Barta and Temple with polynomials for a Coulomb-plus-linear potential in a ball

(a) A particle in the unit ball, with ψ = 0 on the boundary, has H = −∇² + V with V = 2r − 1/r (ħ²/2m = 1). E₀ is its lowest energy. Enclose E₀.
(b) As in (a), with V = 2r − 2/r.

Bounds are rounded outwards (lower ones down, upper ones up), the second level without V is rounded down, and energy variances are rounded up. Gaps and percentages come from the rounded numbers as printed.

(a) The ground state has no node, so work among radial states. Here ∇²ψ = ψ″ + 2ψ′/r, with weight r².

If ψ > 0 inside, Barta's inequality gives E₀ ≥ inf U, where U = Hψ/ψ.

For ψ = (1 − r)(1 − r/3) = 1 − 4r/3 + r²/3, Hψ = 5/(3r) − 2/3 + 5r/3 − 8r²/3 + 2r³/3, and
  r(3 − r)(1 − r)(U − 27/4) = 5 − 89r/4 + 32r² − 59r³/4 + 2r⁴ = (r − 1/2)²[(1 − r)(43/4 − 2r) + 8] + (5/16)(1 − r) ≥ 0
so E₀ ≥ 27/4 = 6.75.

For ψ = (1 − r)(1 + r/4 − r²/2) = 1 − 3r/4 − 3r²/4 + r³/2, Hψ = 1/(2r) + 21/4 − 13r/4 − 2r² − 3r³/2 + r⁴, and
  r(4 + r − 2r²)(U − 47/6) = 2 − 25r/3 + 13r²/6 + 53r³/3 − 4r⁴ = r(r − 1/3)²(15 − 4r) + (25/2)(r − 2/5)² + r²/9 ≥ 0
so E₀ ≥ 47/6 > 7.8333.

Without V the second level of this sector is 4π² > 39. As for hydrogen, −(1/10)∇² − 1/r ≥ −(1/2)²/(1/10) = −5/2, which leaves 9/10 of the kinetic energy. As
  V + 1/r = 2r ≥ 0
H's second level is E₁ ≥ 351/10 − 5/2 > 32 = ρ. If E₁ ≥ ρ, then (H − E₀)(H − ρ) ≥ 0, so a state of mean energy η < ρ and variance σ² gives Temple's bounds η − σ²/(ρ − η) ≤ E₀ ≤ η.

For ψ = 1 − r/2 − 5r²/4 + 3r³/4, (H − 8)ψ = −7r/4 + 33r²/4 − 17r³/2 + 3r⁴/2. Averaging over the normalized measure, ⟨rⁿ⟩ = 3/(n + 3). Then
  ‖ψ‖² = ⟨1 − r − 9r²/4 + 11r³/4 + 13r⁴/16 − 15r⁵/8 + 9r⁶/16⟩ = 1 − 3/4 − 27/20 + 11/8 + 39/112 − 45/64 + 3/16 = 241/2240
  (ψ, (H − 8)ψ) = ⟨−7r/4 + 73r²/8 − 167r³/16 − 47r⁴/8 + 257r⁵/16 − 33r⁶/4 + 9r⁷/8⟩ = −21/16 + 219/40 − 167/32 − 141/56 + 771/128 − 11/4 + 27/80 = 33/896
  ‖(H − 8)ψ‖² = ⟨49r²/16 − 231r³/8 + 1565r⁴/16 − 291r⁵/2 + 97r⁶ − 51r⁷/2 + 9r⁸/4⟩ = 147/80 − 231/16 + 4695/112 − 873/16 + 97/3 − 153/20 + 27/44 = 25/462
so η = 8 + (33/896)/(241/2240) = 4021/482 and σ² = (25/462)/(241/2240) − (165/482)² < 0.386. Thus E₀ ≥ 4021/482 − 0.386/(32 − 4021/482) > 8.3260.

So 8.3260 ≤ E₀ ≤ 8.3424, a gap of 0.16% of the kinetic energy (9.97). Numerically (uncertified) E₀ ≈ 8.33938. On the same scale the lower bounds 6.7500, 7.8333 and 8.3260 miss it by 16%, 5.1% and 0.13%, and the upper by 0.030%.

(b) For ψ = (1 − r)(1 − r/2) = 1 − 3r/2 + r²/2, Hψ = 1/r + r − 3r² + r³, and
  r(2 − r)(U − 249/50) = 2 − 199r/25 + 449r²/50 − 2r³ = (r − 1/2)²(157/50 − 2r) + (96/25)(r − 9/16)² ≥ 0
so E₀ ≥ 249/50 = 4.98.

For ψ = (1 − r)(1 − r/5 − r²/5) = 1 − 6r/5 + r³/5, Hψ = 2/(5r) + 12/5 − 2r/5 − 14r²/5 + 2r⁴/5, and
  r(5 − r − r²)(U − 26/5) = 2 − 12r + 86r²/5 + 16r³/5 − 2r⁴ = (r − 1/3)²[(1 − r)(2/15 + 2r) + 706/45] + (128/45)(r − 7/24)² ≥ 0
so E₀ ≥ 26/5 = 5.2.

As for hydrogen, −(1/5)∇² − 2/r ≥ −1²/(1/5) = −5, which leaves 4/5 of the kinetic energy. As
  V + 2/r = 2r ≥ 0
H's second level is E₁ ≥ 156/5 − 5 > 26 = ρ.

For ψ = 1 − r − 2r²/5 + 2r³/5, (H − 6)ψ = −8/5 + 4r − 2r²/5 − 16r³/5 + 4r⁴/5. Averaging over the normalized measure, ⟨rⁿ⟩ = 3/(n + 3). Then
  ‖ψ‖² = ⟨1 − 2r + r²/5 + 8r³/5 − 16r⁴/25 − 8r⁵/25 + 4r⁶/25⟩ = 1 − 3/2 + 3/25 + 4/5 − 48/175 − 3/25 + 4/75 = 83/1050
  (ψ, (H − 6)ψ) = ⟨−8/5 + 28r/5 − 94r²/25 − 126r³/25 + 144r⁴/25 + 8r⁵/25 − 8r⁶/5 + 8r⁷/25⟩ = −8/5 + 21/5 − 282/125 − 63/25 + 432/175 + 3/25 − 8/15 + 12/125 = −13/525
  ‖(H − 6)ψ‖² = ⟨64/25 − 64r/5 + 432r²/25 + 176r³/25 − 28r⁴ + 224r⁵/25 + 48r⁶/5 − 128r⁷/25 + 16r⁸/25⟩ = 64/25 − 48/5 + 1296/125 + 88/25 − 12 + 84/25 + 16/5 − 192/125 + 48/275 = 64/1375
so η = 6 + (−13/525)/(83/1050) = 472/83 and σ² = (64/1375)/(83/1050) − (26/83)² < 0.491. Thus E₀ ≥ 472/83 − 0.491/(26 − 472/83) > 5.6625.

So 5.6625 ≤ E₀ ≤ 5.6868, a gap of 0.24% of the kinetic energy (10.2). Numerically (uncertified) E₀ ≈ 5.67990. On the same scale the lower bounds 4.9800, 5.2000 and 5.6625 miss it by 6.9%, 4.7% and 0.17%, and the upper by 0.068%.